Zero-point energy of singlet ClSnBr with the exact kinetic energy

In singlet ClSnBr, let ρ₁ and ρ₂ be the vectors from the central Sn to Cl and Br, in units of 2.391 and 2.548 Å, and θ the angle between them. Put uᵢ = 1/|ρᵢ|, zᵢ = 1 − uᵢ and d = cos θ + 0.174. With the commonest isotopes and the centre of mass removed, in cm⁻¹,

H = −0.08432∇₁² − 0.0329∇₂² − (0.1568∇₁ + 0.1472∇₂)² + V₁ + V₂ + (0.08432u₁² + 0.0329u₂²)(135000d² + 84000d³) + W,
V₁ = 258000z₁² − 348000z₁³ + 20000000z₁⁶,
V₂ = 246000z₂² − 360000z₂³ + 20000000z₂⁶,
W = 43000z₁z₂ + 2100z₁u₁d + 2900z₂u₂d.

The potential was fitted to B3LYP/def2-TZVPP gradients near equilibrium, except for the sixth powers, which were added to keep each Vᵢ above most of its quadratic term. The rounded numbers define H. Bound the lowest of its levels E₀ ≤ E₁ ≤ … with zero angular momentum. All claims are about this model, not about experiment.

Bounds, including any figure marked "at least", are rounded outwards (lower ones down, upper ones up), and the coefficients of inequalities in the safe direction. Gaps and percentages come from the printed bounds.

Three steps lead to a solvable operator below H. The term with the sum of gradients is the central Sn atom's kinetic energy, which is nonnegative and is dropped. By Sturm's theorem V₁ ≥ 215000z₁² and V₂ ≥ 201000z₂². And completing squares, 43000z₁z₂ ≥ −17300z₁² − 26800z₂², 2100z₁u₁d ≥ −1310z₁² − 10000·0.08432u₁²d² and 2900z₂u₂d ≥ −6400z₂² − 10000·0.0329u₂²d².

At zero angular momentum ψ depends only on the lengths ρᵢ and on c = cos θ, and on ρ₁ρ₂ψ each −∇ᵢ² acts as −∂²/∂ρᵢ² + uᵢ²L², with L² = −∂_c(1 − c²)∂_c. What is left therefore separates, since both bonds see the same angular operator L² + 125000d² + 84000d³. Its lowest levels λ are at least 347.05, 1040.27 and 1730.35, as found in Legendre polynomials with the potential among high degrees replaced by its minimum.

Each bond is then a Kratzer problem k(−∂²/∂ρ² + λu²) + Dz², with levels D(1 − g/n²) for g = D/k and n = v + ½ + √(g + λ + ¼), v = 0, 1, …. For Sn–Cl, k = 0.08432 and D = 215000 − 17300 − 1310 = 196390, so g ≈ 2329100 and the lowest has n − √g ≈ 0.613780 and an energy of at least 157.87. For Sn–Br, k = 0.0329 and D = 201000 − 26800 − 6400 = 167800, so g ≈ 5100300 and the lowest has n − √g ≈ 0.576890 and an energy of at least 85.69. Adding the two bonds' energies at the same λ, for quanta (v₁, v₂, angular), gives E₀ ≥ 243.56 from (0, 0, 0), E₁ ≥ 324.7 from (0, 0, 1), E₂ ≥ 391.95 from (0, 1, 0) and E₃ ≥ 405.44 from (0, 0, 2) (300 ms).

That bound on E₀ is 88.6 under the best upper bound below, or 27% of E₀. In the best trial state below (uncertified), the central atom's kinetic energy accounts for 47.1 of it, the lowered stretching curves for 24.1 and the cross terms for 15.3; the other 2.1 is gained by relaxing the state.

Temple's inequality needs a bound on E₁ above E₀ ≈ 332.1, and 324.7 is below it. Call the separable operator H₀. The levels of H₀ + t(H − H₀) rise with t, so a lower bound at one t holds at all larger t, and for H. If at some t a level's Ritz value is under the known bound on the next, Lehmann's method bounds that level and all lower ones from below. Starting from the separable state (0, 1, 0), with 520 functions (25 s):

t | known | Ritz value of the level beneath, at this t | new bounds
0.6 | E₂ ≥ 391.95 | 388.6 | E₁ ≥ 388.5

Now take ρ₁^1540.2 exp(−1539ρ₁) ρ₂^2124.2 exp(−2123ρ₂) (1 − cos θ)^176(1 + cos θ)^123 times a polynomial in ρ₁, ρ₂ and cos θ. All integrals are rational multiples of its norm (3.4 s). The Ritz energy ε is an upper bound, and with E₁ ≥ 388.5 and the variance σ², Temple's lower bound is ε − σ²/(388.5 − ε), provided that the denominator is positive.

degree | functions | ε | σ² | Temple's bound | gap/E₀
0 | 1 | 334.3 | 875.1 | 318.1 | 4.9%
2 | 10 | 332.3 | 62.63 | 331.1 | 0.36%
4 | 35 | 332.142 | 2.073 | 332.104 | 0.011%
6 | 84 | 332.13945 | 0.04452 | 332.13865 | 0.00024%
8 | 165 | 332.139406 | 0.0008437 | 332.139390 | 4.8×10⁻⁶%
10 | 286 | 332.139405 | 1.810×10⁻⁵ | 332.139404 | 3.0×10⁻⁷%

So 332.139404 ≤ E₀ ≤ 332.139405 for singlet ClSnBr. The harmonic frequencies of this H are 335.733, 232.972 and 96.839, and half their sum, 332.772, is too high by at least 0.63. The best state has ⟨z₁⟩ = 0.00137, ⟨z₂⟩ = 0.000940 and ⟨d⟩ = −0.0017, uncertified.

Gaps and ratios use the printed bounds unless stated. Intermediate decimals and uncertified values are each rounded from full precision. The final lower bound is the row of degree 10.